Delsarte–Yudin and Cohn–Woo three-point bounds for 41 particles on the sphere S¹² with the exponential repulsion exp(−1.5r)

N = 41 classical particles lie on the unit sphere in ℝ¹³, and r is the chord between two. The energy E sums exp(−1.5r) over all 820 pairs, and E₀ is its minimum.

Bounds are rounded outwards (lower ones down, upper ones up). The percentages that pairs and triples leave or close come from the printed bounds.

Write exp(−1.5r) as f(t), with t = x·y = 1 − r²/2. The zonal polynomials of S¹² are P₁ = t, P₂ = (13t² − 1)/12, P₃ = (5t³ − t)/4, P₄ = (85t⁴ − 30t² + 1)/56, … By the addition theorem, each structure factor S_k = 1 + (2/41) Σ_pairs P_k(t) is a sum of squares. For h = Σ c_k P_k,
E = 840.5 c₀ − 20.5 h(1) + Σ_pairs (f − h) + 20.5 Σ_(k≥1) c_k S_k,
so E₀ ≥ 840.5 c₀ − 20.5 h(1) if h ≤ f and c₁, c₂, … ≥ 0.

Where should h touch f? The uniform moments are ⟨t^j⟩ = 0, 1/13, 0, 1/65, … If S₁ to S_m vanished, a particle's 40 partners would have Σ t^j = 41⟨t^j⟩ − 1 = −1, 28/13, −1, −24/65, … up to j = m. Rule m, the Gauss or Radau quadrature for these sums, puts w partners at each root t of a polynomial. As f's derivatives are nonnegative, its Hermite interpolant there is an h ≤ f. Each has c_k ≥ 0, and proves E₀ ≥ 20.5 Σ w f. The last column is the rule's own 1 + Σ w P_(m+1)(t), which no real configuration can make negative. All entries are calculated from the unrounded t and w.
m | polynomial | t (w) | f(t) | lower bound | S_(m+1)
1 | 40t + 1 | −1/40 (40) | 0.1168 | 95.73 | −2.3
2 | (t + 1)(169t − 5) | −1 (2.12), 0.030 (37.88) | 0.04979, 0.1237 | 98.239 | −1.4
3 | 117t² + 52t − 5 | −0.526 (7), 0.081 (33) | 0.07278, 0.1309 | 98.997 | 1.4
At m = 4, the rule has a root outside (−1, 1). Rule 3 has S₅ = 1.4, S₆ = 0.80, S₇ = 0.91, S₈ = 1.1, S₉ = 1.0, and nothing negative up to k = 16, so by duality those degrees add nothing.

For an explicit h of degree 3, round the nodes to −0.5, −0.5, 0.1, 0.1 (doubled where h is tangent). Calculated unrounded and shown to 6 decimals, f's divided differences are
order 0: 0.074417, 0.074417, 0.133659, 0.133659
order 1: 0.064447, 0.098738, 0.149436
order 2: 0.057152, 0.084496
order 3: 0.045574
h = 0.074417 + 0.064447(t + 0.5) + 0.057152(t + 0.5)² + 0.045574(t + 0.5)²(t − 0.1)
= 0.119789 + 0.128435t + 0.098169t² + 0.045574t³
= 0.12734 + 0.13755 P₁ + 0.090617 P₂ + 0.036459 P₃.
Here f − h = (t + 0.5)²(t − 0.1)² f⁽⁴⁾(ξ)/24 ≥ 0, h(1) = 0.391966 and E₀ ≥ 98.99.

Could real particles follow rule 3? Call its shells A, B. The polynomials ℓ_a = Σ ℓ_ak P_k that are 1 on shell a and 0 on the others are 0.1339 − 1.6474 P₁, 0.8661 + 1.6474 P₁. Sums of their products would be uniform averages, so a pair in shell c, at t, would carry 41 Σ ℓ_ak ℓ_bk P_k(t)/n_k − ℓ_a(1)δ_bc − ℓ_b(1)δ_ac triangles with the other sides a and b, where n_k = 1, 13 counts harmonics. The table uses the unrounded t and ℓ.
ab on c | Gram determinant | count
AA on A | −0.12 | −0.738
AB on A | 0.486 | 6.742
BB on A | 0.703 | 26.255
AA on B | 0.486 | 1.431
AB on B | 0.703 | 5.573
BB on B | 0.981 | 26.423
The count is negative for AA on A. About one particle, each of its B partners would see others at azimuthal cosines −0.536 (×5.573), 0.075 (×26.423), so (from the unrounded values) their structure factors on S¹¹ would start 0, 0, 0.2, 1.36, 1.35, 0.79.

For three distinct particles x, y, z let u = x·y, v = x·z, p = y·z − uv and q = (1 − u²)(1 − v²). The zonal polynomials of the azimuths about x become Q₀ = 1, Q₁ = p, Q₂ = (12p² − q)/11, Q₃ = (14p³ − 3pq)/11, Q₄ = (224p⁴ − 84p²q + 3q²)/143, Q₅ = (288p⁵ − 160p³q + 15pq²)/143, … Averaged over triples, M_k[i, j] = 39⟨u^i v^j Q_k⟩ + ⟨u^(i+j) (1 − u²)^k⟩ is positive semidefinite, by the same addition theorem, and the Gram determinant requires q ≥ p². A semidefinite program adds this up to total degree D, and interval arithmetic verifies its bound.
D | moments | nearest shells t (w) with w > 0.06, uncertified | lower bound | seconds
6 | 22 | −1 (0.1), −0.52 (6.8), −0.01 (4.9), 0.09 (28.2) | 99.013 | 0.2
8 | 40 | −0.61 (4.1), −0.25 (5.2), 0.09 (30.4), 0.41 (0.3) | 99.0791 | 0.4
10 | 66 | −0.62 (4.2), −0.31 (1.2), −0.01 (22.6), 0.18 (11.9) | 99.0924 | 2.3
12 | 101 | −0.61 (4.7), −1×10⁻⁵ (26), 0.2 (9.3) | 99.0956 | 4.0
14 | 146 | −0.61 (4.7), 0 (26), 0.2 (9.3) | no gain | 8.6
16 | 203 | −0.61 (4.7), 0 (26), 0.2 (9.3) | no gain | 15

The best of 1000 numerical descents has, numerically, 3 kinds of site (32 + 6 + 3). Its pairs lie at t = −0.747 (×6), −0.711 (×6), −3/5 (×80), −1/2 (×3), 0 (×544), 0.012 (×3), 1/5 (×160), 0.241 (×6), 0.356 (×12), where f = 0.06058, 0.06234, 0.06834, 0.07442, 0.1199, 0.1214, 0.1500, 0.1575, 0.1822 (at the unrounded t). Its verified energy gives 99.0956 ≤ E₀ ≤ 99.1286. Random positions average 105.426, so the correlation energy (the amount that the upper bound saves) is 6.297. Pairs alone leave 2.1% of the correlation energy. Triples close 12.2% of that at D = 6, 62.4% at D = 8, 72.5% at D = 10, 74.9% at D = 12, 74.9% at D = 14 and 74.9% at D = 16, leaving 0.52%.

At D = 8 the gain over pairs (uncertified) falls to 54% without M₀, 20% without M₁ and 50% without M₂. It stays above 95% without any one of q ≥ p², M₃ and M₄. At D = 14, S₁ to S₅ are 0, 0.00034, 0, 1.6, 1.1 in the relaxed optimum (where 0 means under 10⁻⁴) and 0, 0.0025, 0.0054, 1.6, 1.1 in the trial. On the trial, the certificate's slack comes from penalized triangles (55%), pairs off the contacts (17%), M₂ (15%), M₀ (6%) and smaller terms (7%). No pair's slack can exceed the gap, so interval bounds on it show that a ground state has every r ≥ 0.27.